Lehmann's bounds on three ¹A₁ levels of BeH₂⁴⁺ (isosceles triangle with apex angle 90°, R = 0.8 bohr)

Two electrons move in the continuum around fixed nuclei: H(1) and H(2) are each a distance R from Be, at an angle of 90°, where R = 0.8. In atomic units Ĥ = h₁ + h₂ + 1/r₁₂, with h = −∇²/2 − 1/r_H(1) − 4/r_Be − 1/r_H(2). Energies omit the nuclear repulsion, 2·4/0.8 + 1/1.131 ≈ 10.884. The point group is C2v, with H(1) at (0, 0.57, −0.38), Be at (0, 0, 0.19) and H(2) at (0, −0.57, −0.38). In the sector ¹A₁ (totally symmetric), the levels are E₀ ≤ E₁ ≤ …, with each multiplet counted once. Enclose the lowest few together.

Energy bounds are rounded outwards (lower ones and ρ down, upper ones up), and certified gaps are rounded up. Heights above E₀ and their percentages come from the printed bounds.

The states of h below −1.47 are counted by the eigenvalues above 1 of its Birman–Schwinger kernel. Expanding that in 1518 Sturmians, with a bound on the rest, shows that eigenvalue number 15 is at most 0.892, so there are only 14: 7×a₁ + 3×b₂ + 3×b₁ + a₂. Gaussian orbitals |i⟩ approximate those, and 3×b₂ + 3×b₁ + 6×a₁ + a₂ more allow for correlation. Bounds on their residuals prove h ≥ Σ eᵢ|i⟩⟨i| − 1.47(1 − P), where P projects on all 27. These are the main ones used below, with their radius about the centre of charge, their mean inverse distance from each kind of centre (which shows where they sit) and their e:

orbital | √⟨r²⟩ | ⟨1/r_H(1)⟩ | ⟨1/r_Be⟩ | e
1a₁ | 0.457 | 1.29 | 3.99 | −10.527
2a₁ | 0.989 | 1.38 | 1.38 | −4.443
3a₁ | 1.4 | 0.72 | 1.16 | −3.352
4a₁ | 1.9 | 0.71 | 0.66 | −2.063
5a₁ | 2.1 | 0.62 | 0.65 | −1.949
6a₁ | 2.1 | 0.59 | 0.62 | −1.932
7a₁ | 2.9 | 0.41 | 0.56 | −1.636

Without repulsion a configuration has its bare energy, the sum of its e. A state with an electron outside P is only known to lie above −10.527 − 1.47 = −11.997, a ceiling on every bound from these orbitals. Bazley's projection restores part of the repulsion: by Cauchy–Schwarz, 1/r₁₂ is at least the operator that is (Q r₁₂ Q)⁻¹ on a set Q of configurations and 0 elsewhere, so that replacement lowers every level.

Alone in Q, a configuration is lifted by 1/⟨r₁₂⟩, which is less than its true ⟨1/r₁₂⟩, while the others stay at their bare energies. The lowest few are:

sector | configuration | bare | ⟨r₁₂⟩ | bare + 1/⟨r₁₂⟩ | ⟨1/r₁₂⟩
¹A₁ | (1a₁)² | −10.527 − 10.527 = −21.054 | 0.5452 | −19.22 | 2.50
¹A₁ | 1a₁ 2a₁ | −10.527 − 4.443 = −14.970 | 1.006 | −13.98 | 1.38
¹A₁ | 1a₁ 3a₁ | −10.527 − 3.352 = −13.879 | 1.277 | −13.10 | 1.10
¹A₁ | 1a₁ 4a₁ | −10.527 − 2.063 = −12.590 | 1.908 | −12.07 | 0.664
¹A₁ | 1a₁ 5a₁ | −10.527 − 1.949 = −12.476 | 1.999 | −11.98 | 0.644
¹A₁ | 1a₁ 6a₁ | −10.527 − 1.932 = −12.459 | 2.014 | −11.96 | 0.618
¹A₁ | 1a₁ 7a₁ | −10.527 − 1.636 = −12.163 | 2.659 | −11.79 | 0.536

That projection supplies a ρ ≤ Eₙ. Take the lowest n Ritz functions ψ of K correlated Gaussians, with upper bounds λ and residuals r = (Ĥ − λ)ψ. If their matrix of (Ĥ − x)(Ĥ − ρ) has k negative eigenvalues, then at least k levels lie between x and ρ, so Eₙ₋ₖ > x. That is Lehmann's bound. Even with half its kinetic energy, h is certified to stay above −19.1. So with T the electrons' kinetic energy and any s > 0, Ĥ + c ≥ (T + s)/2 for c = 38.2 + s/2. Dividing the product by Ĥ + c gives a weighted bound, in which (ρ + c)μ takes the place of ‖r‖² when x is near λ, for a certified μ ≥ 2⟨r|(T + s)⁻¹|r⟩. For comparison, "one by one" estimates the gap from applying that to single functions from the top down, each taking as its ρ the better of the result for the level above and Bazley's bound on it.

¹A₁ has 13·14/2 (a₁⊗a₁) + 6·7/2 (b₂⊗b₂) + 6·7/2 (b₁⊗b₁) + 2·3/2 (a₂⊗a₂) = 136 configurations. With Q made from the lowest orbitals:

orbitals | size of Q | E₀ ≥ | E₁ ≥ | E₂ ≥ | E₃ ≥
1 | 1 | −19.220 | −14.970 | −13.879 | −12.590
2 | 3 | −19.179 | −13.942 | −13.879 | −12.590
3 | 4 | −19.174 | −13.938 | −13.879 | −12.590
4 | 5 | −19.170 | −13.936 | −13.879 | −12.590
6 | 10 | −19.131 | −13.933 | −13.054 | −12.590
9 | 20 | −19.124 | −13.903 | −13.053 | −12.459
14 | 41 | −19.108 | −13.892 | −13.020 | −12.058
20 | 81 | −19.047 | −13.832 | −12.977 | −12.012
27 | 136 | −18.850 | −13.752 | −12.912 | ceiling

Take n = 3, ρ = −11.997, s = 10 and c = 43.2. In brackets is each Ritz value's gap to its weighted lower bound, with both rounded outwards:

K | λ₀ | λ₁ | λ₂ | seconds
12 | −18.643 (0.570) | −13.564 (4.589) | −12.780 (4.617) | 0.3
24 | −18.689 (0.140) | −13.669 (1.167) | −12.858 (1.281) | 0.8
48 | −18.700 (0.021) | −13.691 (0.175) | −12.878 (0.200) | 2.2
96 | −18.7018 (0.0023) | −13.695 (0.017) | −12.881 (0.029) | 7.8
192 | −18.70198 (0.00031) | −13.6960 (0.0024) | −12.8813 (0.0041) | 24
384 | −18.702008 (0.000045) | −13.69613 (0.00043) | −12.88143 (0.00077) | 100

At K = 384, the certified gaps compare with the estimates from the matrix's diagonal alone:

level | ‖r‖²/(ρ − λ) | unweighted gap | μ(ρ + c)/(ρ − λ) | weighted gap | one by one
E₀ | 1.36/6.705008 ≈ 0.20 | 0.21 | 9.50×10⁻⁶·31.203/6.705008 ≈ 4.4×10⁻⁵ | 0.000045 | 5.6×10⁻⁵
E₁ | 1.39/1.69913 ≈ 0.82 | 1.2 | 2.24×10⁻⁵·31.203/1.69913 ≈ 0.00041 | 0.00043 | 0.00083
E₂ | 1.74/0.88443 ≈ 2.0 | 1.7 | 2.16×10⁻⁵·31.203/0.88443 ≈ 0.00076 | 0.00077 | 0.00076

level | leading configurations (uncertified) | best enclosure | height above E₀
E₀ | (1a₁)² 98% | [−18.702053, −18.702008] | —
E₁ | 1a₁ 2a₁ 95% | [−13.69656, −13.69613] | [5.005448, 5.005923] (±0.0047%)
E₂ | 1a₁ 3a₁ 94% | [−12.88220, −12.88143] | [5.819808, 5.820623] (±0.0070%)